The second gap of the optical superlattice 1.5 cos 2x + 2 cos 6x − 2.5 cos 8x

An atom on the infinite line has H = −d²/dx² + V with V = 1.5 cos 2x + 2 cos 6x − 2.5 cos 8x, of period π, in recoil units. Bound the gap between bands 2 and 3.

Bounds are rounded outwards (lower ones down, upper ones up). Percentages, and bounds on the gap for this V, come from the printed numbers.

V is even, so by Floquet theory gap n lies between the levels aₙ and bₙ that grow out of cos nx and sin nx. Here they are a₂ and b₂, of period π. Adding the amplitudes gives V ≥ v = −6.

a₂ is the second level among 1, cos 2x, cos 4x, …, where
V × 1 = 1.5 cos 2x + 2 cos 6x − 2.5 cos 8x
V cos 2x = 0.75 + 1.75 cos 4x − 1.25 cos 6x + cos 8x − 1.25 cos 10x
V cos 4x = 1.75 cos 2x − 1.25 cos 4x + 0.75 cos 6x + cos 10x − 1.25 cos 12x
V cos 6x = 1 − 1.25 cos 2x + 0.75 cos 4x + 0.75 cos 8x + cos 12x − 1.25 cos 14x
V cos 8x = −1.25 + cos 2x + 0.75 cos 6x + 0.75 cos 10x + cos 14x − 1.25 cos 16x
Twice the mean of f(H − E)g, for f and g up to cos 8x, is the matrix

  [−2E, 1.5, 0, 2, −2.5]
  [1.5, 4 − E, 1.75, −1.25, 1]
  [0, 1.75, 14.75 − E, 0.75, 0]
  [2, −1.25, 0.75, 36 − E, 0.75]
  [−2.5, 1, 0, 0.75, 64 − E]

At E = 3.965 its pivots in Gaussian elimination (exact in sign) are −7.93, 0.319, 1.18, 4.11 and −3.23. As two are negative, min–max gives a₂ < 3.965. On the omitted waves H − E ≥ q² + v − E, where q ≥ 10 is the wave number. So the Schur complement is at least the matrix minus Σ uuᵀ/(q² + v − E), with u each wave's column of couplings. For the lower bound take E = 3.944:

omitted | u | denominator
cos 10x | (0, −1.25, 1, 0, 0.75) | 100 − 6 − 3.944 = 90.056
cos 12x | (0, 0, −1.25, 1, 0) | 144 − 6 − 3.944 = 134.056
cos 14x | (0, 0, 0, −1.25, 1) | 196 − 6 − 3.944 = 186.056
cos 16x | (0, 0, 0, 0, −1.25) | 256 − 6 − 3.944 = 246.056

The entries that change are
(2, 2): 0.056 − 1.5625/90.056 ≈ 0.0386497
(2, 3): 1.75 + 1.25/90.056 ≈ 1.7638803
(2, 5): 1 + 0.9375/90.056 ≈ 1.0104102
(3, 3): 10.806 − 1/90.056 − 1.5625/134.056 ≈ 10.7832402
(3, 4): 0.75 + 1.25/134.056 ≈ 0.7593245
(3, 5): 0 − 0.75/90.056 ≈ −0.0083282
(4, 4): 32.056 − 1/134.056 − 1.5625/186.056 ≈ 32.0401424
(4, 5): 0.75 + 1.25/186.056 ≈ 0.7567184
(5, 5): 60.056 − 0.5625/90.056 − 1/186.056 − 1.5625/246.056 ≈ 60.0380290

The pivots become −7.89, 0.324, 1.18, 4.56 and 2.06. As only one is negative, a₂ ≥ 3.944.

b₂ is the lowest level among sin 2x, sin 4x, sin 6x, …, where
V sin 2x = −0.25 sin 4x + 1.25 sin 6x + sin 8x − 1.25 sin 10x
V sin 4x = −0.25 sin 2x + 1.25 sin 4x + 0.75 sin 6x + sin 10x − 1.25 sin 12x
V sin 6x = 1.25 sin 2x + 0.75 sin 4x + 0.75 sin 8x + sin 12x − 1.25 sin 14x
V sin 8x = sin 2x + 0.75 sin 6x + 0.75 sin 10x + sin 14x − 1.25 sin 16x
V sin 10x = −1.25 sin 2x + sin 4x + 0.75 sin 8x + 0.75 sin 12x + sin 16x − 1.25 sin 18x
Up to sin 10x the matrix is

  [4 − E, −0.25, 1.25, 1, −1.25]
  [−0.25, 17.25 − E, 0.75, 0, 1]
  [1.25, 0.75, 36 − E, 0.75, 0]
  [1, 0, 0.75, 64 − E, 0.75]
  [−1.25, 1, 0, 0.75, 100 − E]

At E = 3.914 its pivots are 0.0860, 12.6, 12.4, 30.1 and −1.67. As one is negative, b₂ < 3.914. For the lower bound take E = 3.913:

omitted | u | denominator
sin 12x | (0, −1.25, 1, 0, 0.75) | 144 − 6 − 3.913 = 134.087
sin 14x | (0, 0, −1.25, 1, 0) | 196 − 6 − 3.913 = 186.087
sin 16x | (0, 0, 0, −1.25, 1) | 256 − 6 − 3.913 = 246.087
sin 18x | (0, 0, 0, 0, −1.25) | 324 − 6 − 3.913 = 314.087

The entries that change are
(2, 2): 13.337 − 1.5625/134.087 ≈ 13.3253
(2, 3): 0.75 + 1.25/134.087 ≈ 0.7593
(2, 5): 1 + 0.9375/134.087 ≈ 1.0070
(3, 3): 32.087 − 1/134.087 − 1.5625/186.087 ≈ 32.0711
(3, 4): 0.75 + 1.25/186.087 ≈ 0.7567
(3, 5): 0 − 0.75/134.087 ≈ −0.0056
(4, 4): 60.087 − 1/186.087 − 1.5625/246.087 ≈ 60.0753
(4, 5): 0.75 + 1.25/246.087 ≈ 0.7551
(5, 5): 96.087 − 0.5625/134.087 − 1/246.087 − 1.5625/314.087 ≈ 96.0738

The pivots become 0.0870, 12.6, 12.6, 31.0 and 3.98. As none is negative, b₂ ≥ 3.913.

So 0.03 ≤ a₂ − b₂ ≤ 0.052. With other numbers of waves in each sector:

waves | b₂ | a₂ | uncertainty/gap | time
2 | [3.898, 3.996] | [3.75, 4.27] | 1949% | 3 ms
3 | [3.911, 3.946] | [3.938, 3.997] | 297% | 2 ms
4 | [3.912, 3.930] | [3.943, 3.969] | 139% | 3 ms
5 | [3.913692, 3.913726] | [3.944, 3.965] | 66% | 3 ms
6 | [3.913693, 3.913705] | [3.94537, 3.94581] | 1.4% | 2 ms
7 | [3.9136938, 3.9136992] | [3.945394, 3.945410] | 0.068% | 2 ms
8 | [3.91369397, 3.91369478] | [3.9453948, 3.9453986] | 0.015% | 2 ms
9 | [3.91369398, 3.91369399] | [3.9453949, 3.9453962] | 0.0041% | 2 ms
10 | [3.91369398, 3.91369399] | [3.94539496, 3.94539498] | 9.5×10⁻⁵% | 3 ms

The gap therefore lies in [0.03170097, 0.03170100].

Perturbatively, a₂ − b₂ is about twice the amplitude for scattering from wave number −2 to 2. Keeping only forward steps:
−2 → 0 → 2: 0.75×0.75/4 ≈ 0.1406
Twice that is about 0.281, which is 8.86 times the true value.

Changing one amplitude:

amplitude of cos 8x | a₂ − b₂
2.5 | [0.0249, 0.0250]
0 | [0.0284, 0.0285]
−1.25 | [0.0300, 0.0301]
−2.5 | [0.0317, 0.0318]
−5 | [0.0347, 0.0348]
−7.5 | [0.0374, 0.0375]